Bound states of a waveguide junction with three leads

· ← A · · · ·
· · B C D · ↑
· · E F G H I
· · J K L M ·
· N O P · · ·
← Q · R · · ·

The lettered columns are 3, 3, 3, 2, 2 and 3 wide, and the rows, from the top, 3, 2, 2, 3, 3 and 2 high. Each arrow continues its row or column to infinity. With hard walls, bound the eigenvalues λₙ of −∇² below the continuum.

Bounds are rounded outwards (lower ones down, upper ones up). Gaps and binding energies come from the printed numbers.

The leads are 2 and 3 wide, so the continuum's edge is π²/9 = 1.096623. Cutting off the leads and separating these pieces, with Neumann conditions on all sides that aren't entirely wall, can only lower any level that lies below the edge:

piece | size | hard on | levels/π²
ABE | 3×7 | top | 0 + (1/14)² = 1/196; 0 + (3/14)² = 9/196; too high: (1/3)² + (1/14)² = 205/1764
CF | 3×4 | top | 0 + (1/8)² = 1/64; too high: (1/3)² + (1/8)² = 73/576
D | 2×2 | right, top | too high: (1/4)² + (1/4)² = 1/8
GHI | 7×2 | right | (1/14)² + 0 = 1/196; (3/14)² + 0 = 9/196; too high: (5/14)² + 0 = 25/196
JKLM | 10×3 | left, right | (1/10)² + 0 = 1/100; (1/5)² + 0 = 1/25; (3/10)² + 0 = 9/100; too high: (1/10)² + (1/3)² = 109/900
NOP | 9×3 | left, right | (1/9)² + 0 = 1/81; (2/9)² + 0 = 4/81; too high: (1/3)² + 0 = 1/9
Q | 3×2 | right, bottom | (1/6)² + (1/4)² = 13/144; too high: (1/2)² + (1/4)² = 5/16
R | 3×2 | left, right, bottom | too high: (1/3)² + (1/4)² = 25/144

With eleven values below 1/9, at most eleven levels lie there. Hard walls around BCEFJKOP (6×10, with 17/450 and 61/900) and GHLM (4×5, with 41/400) prove at least three.

Cut each lead off. A hard wall at the cut raises the levels. A Robin wall with the coefficient κ = √(t − ε), where t is that lead's threshold, can only lower any level that lies below the energy ε. With ε at the edge, finite elements (Lehmann–Goerisch from below, Ritz from above) bracket the count:

lead kept, in widths | Robin levels ≥ | hard levels ≤ | count | time
0 | 0.2556, 0.5217, 0.6269, 0.8852, 0.9544, 1.024, 1.130 | 0.2560, 0.5225, 0.6369, 0.9322, 1.031, 1.066, 1.200 | 6 | 0.5 s
1/2 | 0.2558, 0.5221, 0.6326, 0.9170, 0.9817, 1.025, 1.130 | 0.2559, 0.5222, 0.6337, 0.9247, 1.023, 1.028, 1.169 | 6 | 0.5 s
3/2 | 0.2558, 0.5221, 0.6331, 0.9209, 0.9957, 1.025, 1.121 | 0.2559, 0.5222, 0.6332, 0.9217, 1.002, 1.027, 1.148 | 6 | 0.5 s

Putting ε at each level gives the lower bounds below, and trial tails that decay at the rate κ give the upper ones. Binding is the edge minus the upper bound.

n | widest lead's κ | lower | upper | binding/edge | gap/binding
1 | 0.9168 | 0.255829 | 0.255831 | 76.7% | 0.00024%
2 | 0.7578 | 0.522151 | 0.522158 | 52.4% | 0.0012%
3 | 0.6807 | 0.633146 | 0.633151 | 42.3% | 0.0011%
4 | 0.4186 | 0.921300 | 0.921351 | 16.0% | 0.029%
5 | 0.3127 | 0.998725 | 0.998755 | 8.92% | 0.031%
6 | 0.2654 | 1.02612 | 1.02616 | 6.43% | 0.057%

So exactly six levels lie below the edge. The maps give the trial probabilities in percent (uncertified), with the sign of ψ, or ± where both signs matter.

n = 1, with under 1% in the leads:
 · <1  ·  ·  ·  ·
 ·  2  4  1  ·  ·
 ·  8 20  5 <1 <1
 · 14 30  6  1  ·
<1  4  5  ·  ·  ·
<1  · <1  ·  ·  ·

n = 2, with under 1% in the leads:
  ·  <1   ·   ·   ·   ·
  ·  −1  −5  −2   ·   ·
  ·  ±1 −10  −9  −2  <1
  · +15 ±10  −6  −2   ·
 +1 +20 +16   ·   ·   ·
 <1   ·  <1   ·   ·   ·

n = 3, with under 1% in the leads:
  ·  +2   ·   ·   ·   ·
  · +13  +5  <1   ·   ·
  · +20  ±9  −8  −3  <1
  ·  +5  ±8 −16  −5   ·
 <1  −2  −4   ·   ·   ·
 <1   ·  <1   ·   ·   ·

n = 4, with 2% in the leads (rounding makes the sum 102%):
  ·  +6   ·   ·   ·   ·
  ·  +7  +6  +2   ·   ·
  ·  ±2  ±4  +4  +1  <1
  ·  ±6 −18  ±1  +1   ·
+12 +22  +5   ·   ·   ·
 +2   ·  +1   ·   ·   ·

n = 5, with 13% in the leads:
  · +26   ·   ·   ·   ·
  · +13  −5  −2   ·   ·
  ·  +2  −9  ±2  +1  <1
  ·  −1  ±3  +6  +4   ·
 −6  −4  +2   ·   ·   ·
 −1   ·  <1   ·   ·   ·

n = 6, with under 1% in the leads:
  ·  <1   ·   ·   ·   ·
  ·  <1  +6  +1   ·   ·
  ·  −4  +6  ±2  −3  <1
  · −15  ±4  −6  −7   ·
−11  ±7 +23   ·   ·   ·
 −2   ·  +3   ·   ·   ·